A two-dimensional donor with Rashba coupling, in an in-plane Zeeman field

In effective atomic units, H = ½p² + 0.25(σ_xp_y − σ_yp_x) − 0.25σ_x − 1/r, with Pauli matrices σ. Enclose E, the lowest level with even parity under x → −x combined with σ_x, in the 2D continuum.

Bounds are rounded outwards (lower ones down, upper ones up), and each ε up to which W ≥ 0 is proved is rounded down. Gaps and percentages come from the printed numbers.

Without the attraction, H₀ has the lowest band ½p² − √((0.25p_y − 0.25)² + (0.25p_x)²). At its minimum the spin lies along the field, and the energy is E₀ = −0.25²/2 − 0.25 = −9/32. Below, a label (m, spin) stands for its normalized projection on the mirror sector, so that m = 0 with ↑ has the spinor (|↑⟩ + |↓⟩)/√2.

Absorbing the coupling into a matrix gauge field costs at most (0.0625 + 0.0625)/2, so the diamagnetic inequality gives E ≥ −2 − 0.0625 − 0.25 = −2.3125. Giving 0.44p² to the attraction puts its lowest level in this sector, n = 1/2, at −2/0.88. Then the band of H₀ − 0.44p² starts at −0.25²/0.24 − 0.25 = −49/96. Together, E ≥ −2.784. From above, the trial function e^(−λr) with n, m, spin = 1/2, 0, ↑ has ⟨H⟩ = 0.5λ² − 2λ − 0.25, and λ = 2 gives E ≤ −2.25.

To prove E ≥ ε, show that H − ε has no negative eigenvalue. For a share t of the kinetic energy, write H − ε = [t(p² + λ²)/2 − 1/r] + W. The bracket is diagonal in the Sturmians, which are Coulomb functions with the common exponent λ and ⟨1/r⟩ = 1. Its entries are tλn − 1, with n = radial nodes + |m| + ½, so only the first few are negative. If W ≥ 0, then W ≥ WP(PWP)⁻¹PW for any projector P (Aronszajn), and with P on a few Sturmians that leaves a finite matrix. For one function φ, with w = ⟨s, Wφ⟩ on each Sturmian s, the determinant changes sign, so that one negative eigenvalue is lifted, if ⟨φ, Wφ⟩ + Σw²/(tλn − 1) < 0. Sturmians left out of a table have w = 0.

Take t = 0.89, λ = 2 and ε = −2.317. Then the band of H₀ − 0.445p² starts at −0.25²/0.22 − 0.25 = −47/88. That is at least ε + tλ²/2 = −0.537, so W ≥ 0. For the single Sturmian φ with n, m, spin = 1/2, 0, ↑,
  Wφ = [0.11/r + 0.317 + 0.25(σ_xp_y − σ_yp_x) − 0.25σ_x]φ.
The table has each operator's element between s and φ at λ = 1. By scaling, w is their sum with the weights 0.317/2 = 0.1585, 0.25 and −0.25/2 = −0.125, plus 0.11 for s = φ.
s (n, m, spin) | overlap | σ_xp_y − σ_yp_x | σ_x | w | tλn − 1 | w²/(tλn − 1)
1/2, 0, ↑ | 1/2 | 0 | 1/2 | 0.12675 | −0.11 | −0.14605
3/2, 0, ↑ | −1/2 | 0 | −1/2 | −0.016750 | 1.67 | 1.68e-4
3/2, 1, ↓ | 0 | √2/2 | 0 | 0.17678 | 1.67 | 0.018713
The last column and ⟨φ, Wφ⟩ = 0.12675 add up to −4.2e-4 < 0. That lifts the bracket's only negative entry, so E ≥ −2.317.

A mixture φ = Σ c·s does better, at t = 0.88, λ = 2 and ε = −2.31. Then the band of H₀ − 0.44p² starts at −0.25²/0.24 − 0.25 = −49/96. That covers ε + tλ²/2 = −0.55. With ⟨X⟩ for ⟨s, Xφ⟩ at λ = 2,
  w = ⟨s, Wφ⟩ = 0.24·n·c + 0.31⟨1⟩ + 0.25⟨σ_xp_y − σ_yp_x⟩ − 0.25⟨σ_x⟩.
s (n, m, spin) | c | ⟨1⟩ | ⟨σ_xp_y − σ_yp_x⟩ | ⟨σ_x⟩ | w | tλn − 1 | w²/(tλn − 1)
1/2, 0, ↑ | 10 | 2.5000 | −0.70711 | 2.5000 | 1.1732 | −0.12 | −11.470
3/2, 0, ↑ | 0 | −2.5000 | 0 | −2.5000 | −0.15000 | 1.64 | 0.0137
3/2, 1, ↑ | 0 | 0 | 0 | −0.75000 | 0.18750 | 1.64 | 0.0214
3/2, 1, ↓ | −1 | −0.75000 | 7.0711 | 0 | 1.1753 | 1.64 | 0.84227
5/2, 0, ↑ | 0 | 0 | 0.70711 | 0 | 0.17678 | 3.4 | 0.00919
5/2, 1, ↑ | 0 | 0 | 0 | 0.43301 | −0.10825 | 3.4 | 0.00345
5/2, 1, ↓ | 0 | 0.43301 | 0 | 0 | 0.13423 | 3.4 | 0.00530
Here Σ cw = 10.56 and the last column sums to −10.57. Their total is negative, so E ≥ −2.31.

Now P takes all Sturmians with n ≤ N. The upper bound is Rayleigh–Ritz's in the same shells, with its own λ, and both are checked in interval arithmetic.
N | functions | λ | t | lower | upper | gap/binding | seconds, given λ
1/2 | 1 | 2 | 0.89 | −2.3157 | −2.250 | 0.032 | 0.009
3/2 | 4 | 2.1 | 0.84 | −2.307257 | −2.30698 | 1.4e-4 | 0.009
5/2 | 9 | 2.1 | 0.84 | −2.3072219 | −2.3072199 | 9.9e-7 | 0.009
The binding energy obeys 2.0259699 ≤ E₀ − E ≤ 2.0259719, and relative gaps use its lower end. The earlier lower bounds fall short of the best upper one by 0.26% (diamagnetic inequality), 24% (shared kinetic energy), 0.48% (one-function projection) and 0.14% (mixture).

Perturbation theory from −2 adds −0.25 at first order, and −0.0625 (|m| = 1) at second order. Its total, −2.31250, is below the best lower bound by 0.26% of the binding energy.

At N = 3/2 and λ = 2.1, a small t leaves more Sturmians with tλn < 1, and a large t makes W ≥ 0 fail sooner:
t | 1/(tλ) | W ≥ 0 is proved up to ε = | lower
0.08 | 5.95 | −0.461 | none found
0.2 | 2.38 | −0.731 | −2.328
0.5 | 0.952 | −1.415 | −2.30758
0.84 | 0.567 | −2.298 | −2.307257
0.92 | 0.518 | −2.670 | −2.670

The best Ritz function's moments (uncertified), with the first trial's in brackets, are ⟨1/r⟩ ≈ 4.01 (4.00), ⟨r⟩ ≈ 0.498 (0.500), ⟨σ_xp_y − σ_yp_x⟩ ≈ −0.454 (0) and ⟨σ_x⟩ ≈ 0.985 (1.00). The weights of abs(m) = 0 and 1 are 0.9813 and 0.0187.

Varying a factor on the coupling:
factor | E₀ | binding at least | at most
0.3 | −0.2528 | 2.0023 | 2.0024
0.7 | −0.2653 | 2.0128 | 2.0129
1 | −9/32 | 2.0259 | 2.0260
1.4 | −0.31125 | 2.0500 | 2.0501

The sector's lowest level of H + gσ_x is concave in g, and its slope is the mean ⟨σ_x⟩. So the chords between lower bounds at ±g and E ≤ −2.3072199 enclose that mean.
g | lower at g | lower at −g | mean ≥ | ≤
0.07 | −2.2383391 | −2.3762043 | 0.9840 | 0.9855
0.007 | −2.3003289 | −2.3141159 | 0.98442 | 0.98515
0.0008 | −2.3064341 | −2.3080098 | 0.9822 | 0.9874